Stability against breakup of α p p̄ p̄ K⁻

Five point charges move in continuous three-dimensional space, with H = Σ pᵢ²/2mᵢ + Σᵢ<ⱼ qᵢqⱼ/rᵢⱼ and ħ = 1. Particles 1 to 5 are α, p, p̄, p̄, K⁻, with charges +2, +1, −1, −1, −1 and masses 35.28, 8.88, 8.88, 8.88, 4.672 in muon masses, so that energies are in muonic hartree. Only Coulomb forces act, and nothing decays. E is the bottom of the spectrum, at zero total momentum, with identical particles symmetric in space. Labels such as 13 name groups of particles. Is there a bound state, and by how much?

All bounds are rounded outwards (lower ones down, upper ones up). Percentages come from the printed numbers and, except the first trial function's, are rounded down.

By the HVZ theorem the continuum starts at the lowest breakup into two fragments. A trial energy proves binding only against lower bounds on those. A fragment with no attraction counts as 0, and a pair with attraction −g/r and ν = 1/mᵢ + 1/mⱼ has −g²/(2ν). Triples are bounded below by a verified local energy (Barta) or by their pairs, and quadruples by a splitting into triples. Upper bounds come from Gaussians or from their own breakups. Rounded outwards:
13 (α p̄), 14: g = 2, ν = 1/35.28 + 1/8.88, energy [−14.188696, −14.188695]
15 (α K⁻): g = 2, ν = 1/35.28 + 1/4.672, energy [−8.251310, −8.251309]
23 (p p̄), 24: g = 1, ν = 1/8.88 + 1/8.88, energy −2.22
25 (p K⁻): g = 1, ν = 1/8.88 + 1/4.672, energy [−1.530673, −1.530672]
123 (α p p̄), 124: [−14.207520, −14.188695], not shown to be below its pair 13
125 (α p K⁻): [−8.261200, −8.251309], not shown to be below its pair 15
134 (α p̄ p̄): [−20.543040, −20.504017], at least 44% below its pair 13
135 (α p̄ K⁻), 145: [−16.953920, −16.914300], at least 19% below its pair 13
234 (p p̄ p̄): [−2.339060, −2.326593], at least 4.8% below its pair 23
235 (p p̄ K⁻), 245: [−2.223640, −2.220000], not shown to be below its pair 23
1234 (α p p̄ p̄): [−20.748641, −20.504017]
1235 (α p p̄ K⁻), 1245: [−17.123181, −16.914300]
1345 (α p̄ p̄ K⁻): [−20.799681, −20.504017]
2345 (p p̄ p̄ K⁻): [−2.993641, −2.326593]

The breakups, up to symmetry, are:
fragments | their charges | energy
134 + 25 | 0, 0 | [−22.073713, −22.034689]
1345 + 2 | −1, +1 | [−20.799681, −20.504017]
1234 + 5 | +1, −1 | [−20.748641, −20.504017]
135 + 24 | 0, 0 | [−19.173920, −19.134300]
1235 + 4 | +1, −1 | [−17.123181, −16.914300]
235 + 14 | −1, +1 | [−16.412336, −16.408695]
123 + 45 | +2, −2 | [−14.207520, −14.188695]
234 + 15 | −1, +1 | [−10.590370, −10.577902]
125 + 34 | +2, −2 | [−8.261200, −8.251309]
2345 + 1 | −2, +2 | [−2.993641, −2.326593]
345 + 12 | −3, +3 | 0
The lowest is 134 + 25.

A first trial function is exp(−Σ aᵢⱼrᵢⱼ²), with a₁₃ = a₁₄ = 39, a₁₅ = 0.13, a₂₃ = a₂₄ = 0.038, a₂₅ = 2.6 and the rest zero. Its kinetic energy is (3/2)Σaν ≈ (3/2)(2 × 39 × 0.1410 + 0.13 × 0.2424 + 2 × 0.038 × 0.2252 + 2.6 × 0.3267) ≈ 17.84. Each ⟨1/r⟩ is √(8/(πΩ)), where Ω is the pair's resistance in a network of conductances aᵢⱼ: Ω₁₂ = 5.007, Ω₁₃ = Ω₁₄ = 0.02562, Ω₁₅ = 4.907, Ω₂₃ = Ω₂₄ = 5.022, Ω₂₅ = 0.3777, Ω₃₄ = 0.05123, Ω₃₅ = Ω₄₅ = 4.924. The potential energy is 2 × 0.7132 − 4 × 9.970 − 2 × 0.7204 − 2 × 0.7121 − 2.597 + 7.050 + 2 × 0.7191 ≈ −35.43. The total, about −17.59, is 20% short of −22.073713.

Sums of such Gaussians, symmetrized and with every aᵢⱼ locally optimized as a random search adds terms, under a growing cap on their widths, give in ball arithmetic the upper bounds U. Margins are relative, and rounded down.
Gaussians | U | margin below −22.073713 | below −22.034689 (no proof) | seconds
1 | −19.4310 | −12.0% | −11.9% | 0.2
4 | −21.6646 | −1.86% | −1.68% | 0.8
12 | −21.9787 | −0.431% | −0.255% | 2.5
35 | −22.030585 | −0.196% | −0.0187% | 5.1
100 | −22.034488 | −0.178% | −9.13×10⁻⁴% | 12
300 | −22.034642 | −0.178% | −2.14×10⁻⁴% | 51

The best U stays 4.7×10⁻⁵ above the fragments' upper bound, with ⟨r₃₅⟩ = 36 in the last trial state. So no binding is found, though these bounds don't exclude it. A separate splitting of H into triples gives E ≥ −24.628, so the binding energy is at most 2.60.